A bulk donor with uniaxial chiral spin–orbit coupling, in a Zeeman field

In effective atomic units, H = ½p² + (σ_xp_x + σ_yp_y) + 0.2σ_zp_z − 0.2σ_z − 1/r, with Pauli matrices σ. Enclose E, the lowest level with J_z = L_z + σ_z/2 = 1/2, in the 3D continuum.

Bounds, including intermediate ones, are rounded outwards (lower ones down, upper ones up). Gaps and percentages come from the printed numbers.

Without the attraction, H₀ has the lowest band ½p² − √(p_x² + p_y² + (0.2p_z − 0.2)²). At its minimum the spin makes an angle with the field whose cosine is 5/24, and the energy is E₀ = −1²/2 − 0.2²/1.92 = −25/48.

Absorbing the coupling into a matrix gauge field costs at most (0.04 + 1 + 1)/2, so the diamagnetic inequality gives E ≥ −0.5 − 1.02 − 0.2 = −1.72. Giving 0.25p² to the attraction puts its lowest level in this sector, n = 1, at −0.5/0.5. Then the band of H₀ − 0.25p² starts at −1²/1 − 0.5·0.2²/1.92 = −97/96. Together, E ≥ −2.0105. From above, the trial function e^(−λr) with nℓ, m, spin = 1s, 0, ↑ has ⟨H⟩ = 0.5λ² − λ − 0.2, and λ = 1 gives E ≤ −0.7.

To prove E ≥ ε, show that H − ε has no negative eigenvalue. For a share t of the kinetic energy, write H − ε = [t(p² + λ²)/2 − 1/r] + W. The bracket is diagonal in the Sturmians, which are Coulomb functions with the common exponent λ and ⟨1/r⟩ = 1, here times i^ℓ. Its entries are tλn − 1, with n = radial nodes + ℓ + 1, so only the first few are negative. If W ≥ 0, then W ≥ WP(PWP)⁻¹PW for any projector P (Aronszajn), and with P on a few Sturmians that leaves a finite matrix. For one function φ, with w = ⟨s, Wφ⟩ on each Sturmian s, the determinant changes sign, so that one negative eigenvalue is lifted, if ⟨φ, Wφ⟩ + Σw²/(tλn − 1) < 0. Sturmians left out of a table have w = 0.

Take t = 0.41, λ = 1.8 and ε = −1.53. Then the band of H₀ − 0.205p² starts at −1²/1.18 − 0.59·0.2²/1.92 ≥ −0.85975. That is at least ε + tλ²/2 = −0.8658, so W ≥ 0. For the single Sturmian φ with nℓ, m, spin = 1s, 0, ↑,
  Wφ = [1.062/r − 0.09 + (σ_xp_x + σ_yp_y) + 0.2σ_zp_z − 0.2σ_z]φ.
The table has each operator's element between s and φ at λ = 1. By scaling, w is their sum with the weights −0.09/1.8 = −0.05, 1, 0.2 and −0.2/1.8 ≈ −0.11111, plus 1.062 for s = φ.
s (nℓ, m, spin) | overlap | σ_xp_x + σ_yp_y | σ_zp_z | σ_z | w | tλn − 1 | w²/(tλn − 1)
1s, 0, ↑ | 1 | 0 | 0 | 1 | 0.9009 | −0.262 | −3.098
2s, 0, ↑ | −√2/2 | 0 | 0 | −√2/2 | 0.1139 | 0.476 | 0.02725
2p, 1, ↓ | 0 | −1 | 0 | 0 | −1.000 | 0.476 | 2.101
2p, 0, ↑ | 0 | 0 | √2/2 | 0 | 0.1414 | 0.476 | 0.04200
The last column and ⟨φ, Wφ⟩ = 0.9009 add up to −0.027 < 0. That lifts the bracket's only negative entry, so E ≥ −1.53.

A mixture φ = Σ c·s does better, at t = 0.4, λ = 1.5 and ε = −1.33. Then the band of H₀ − 0.2p² starts at −1²/1.2 − 0.6·0.2²/1.92 = −203/240. That covers ε + tλ²/2 = −0.88. With ⟨X⟩ for ⟨s, Xφ⟩ at λ = 1.5,
  w = ⟨s, Wφ⟩ = 0.9·n·c + 0.205⟨1⟩ + ⟨σ_xp_x + σ_yp_y⟩ + 0.2⟨σ_zp_z⟩ − 0.2⟨σ_z⟩.
s (nℓ, m, spin) | c | ⟨1⟩ | ⟨σ_xp_x + σ_yp_y⟩ | ⟨σ_zp_z⟩ | ⟨σ_z⟩ | w | tλn − 1 | w²/(tλn − 1)
1s, 0, ↑ | 15 | 10.000 | −6.0000 | −0.70711 | 10.000 | 7.4086 | −0.4 | −137.22
2s, 0, ↑ | 0 | −6.2546 | 0 | 0 | −6.2546 | −0.031273 | 0.2 | 0.00489
2p, 1, ↓ | 6 | 8.00000 | −16.3938 | 0 | −8.00000 | −2.3538 | 0.2 | 27.702
2p, 0, ↑ | −1 | −1.33333 | 0 | 9.86015 | −1.33333 | 0.16536 | 0.2 | 0.137
3s, 0, ↑ | −1 | −2.0000 | 3.4641 | 0.40825 | −2.0000 | 0.83575 | 0.8 | 0.873
3p, 1, ↓ | 0 | −4.0000 | 0 | 0 | 4.0000 | −1.6200 | 0.8 | 3.2805
3p, 0, ↑ | 0 | 0.66667 | 0 | 0 | 0.66667 | 0.0033334 | 0.8 | 1.39e-5
3d, 1, ↓ | 0 | 0 | 1.41421 | −6.00000 | 0 | 0.21421 | 0.8 | 0.0574
3d, 0, ↑ | −1 | −2.0000 | 4.8990 | −1.1547 | −2.0000 | 1.9581 | 0.8 | 4.7927
4s, 0, ↑ | 0 | 1.1547 | 0 | 0 | 1.1547 | 0.0057735 | 1.4 | 2.38e-5
4p, 1, ↓ | 0 | 0 | 2.0839 | 0 | 0 | 2.0839 | 1.4 | 3.1019
4p, 0, ↑ | 0 | 0 | 0 | −0.92585 | 0 | −0.18517 | 1.4 | 0.0245
4d, 0, ↑ | 0 | 0.81650 | 0 | 0 | 0.81650 | 0.0040825 | 1.4 | 1.19e-5
4f, 1, ↓ | 0 | 0 | 1.8974 | 0 | 0 | 1.8974 | 1.4 | 2.5715
4f, 0, ↑ | 0 | 0 | 0 | −1.6432 | 0 | −0.32864 | 1.4 | 0.0771
Here Σ cw = 94.05 and the last column sums to −94.60. Their total is negative, so E ≥ −1.33.

Now P takes all Sturmians with n ≤ N. The upper bound is Rayleigh–Ritz's in the same shells, with its own λ, and both are checked in interval arithmetic.
N | functions | λ | t | lower | upper | gap/binding | seconds, given λ
1 | 1 | 1.8 | 0.41 | −1.53 | −0.70 | 1.1 | 0.009
2 | 4 | 1.6 | 0.39 | −1.349 | −1.221 | 0.16 | 0.009
3 | 9 | 1.6 | 0.38 | −1.309 | −1.279 | 0.039 | 0.009
5 | 25 | 1.6 | 0.376 | −1.29787 | −1.29706 | 0.0010 | 0.01
7 | 49 | 1.6 | 0.376 | −1.2976017 | −1.297583 | 2.4e-5 | 0.02
10 | 100 | 1.6 | 0.37 | −1.297595798 | −1.297595749 | 6.3e-8 | 0.02
The binding energy obeys 0.776762415 ≤ E₀ − E ≤ 0.776762465, and relative gaps use its lower end. The earlier lower bounds fall short of the best upper one by 54% (diamagnetic inequality), 92% (shared kinetic energy), 30% (one-function projection) and 4.2% (mixture).

Perturbation theory from −1/2 adds −0.2 at first order, and −1.02 (ℓ = 1) at second order. Its total, −1.720, is below the best lower bound by 54% of the binding energy.

Keeping only the lowest angular momenta, at N = 7 and the same λ, with t searched afresh:
max ℓ | its weight in ψ at N = 10 (uncertified) | lower | upper
0 | 0.6659 | −1.53 | −0.69
1 | 0.2885 | −1.336 | −1.245
2 | 0.0376 | −1.3058 | −1.286
3 | 0.0068 | −1.29850 | −1.2962
4 | 9.3e-4 | −1.29776 | −1.29733

The best Ritz function's moments (uncertified), with the first trial's in brackets, are ⟨1/r⟩ ≈ 1.25 (1.00), ⟨r⟩ ≈ 1.15 (1.50), ⟨σ_xp_x + σ_yp_y⟩ ≈ −1.16 (0), ⟨σ_zp_z⟩ ≈ −0.0744 (0) and ⟨σ_z⟩ ≈ 0.420 (1.00).

Varying the Zeeman field:
Zeeman field | E₀ | binding at least | at most
0 | −0.5 | 0.72897 | 0.72898
0.1 | −97/192 | 0.75411 | 0.75412
0.2 | −25/48 | 0.77676 | 0.77677
0.4 | −7/12 | 0.81191 | 0.81192
0.8 | −5/6 | 0.82216 | 0.82217

The sector's lowest level of H + gσ_z is concave in g, and its slope is the mean ⟨σ_z⟩. So the chords between lower bounds at ±g and E ≤ −1.297595749 enclose that mean.
g | lower at g | lower at −g | mean ≥ | ≤
0.06 | −1.273714605 | −1.324094971 | 0.398 | 0.442
0.006 | −1.295087404 | −1.300130377 | 0.4180 | 0.4225
0.0006 | −1.297343778 | −1.297848080 | 0.41995 | 0.42056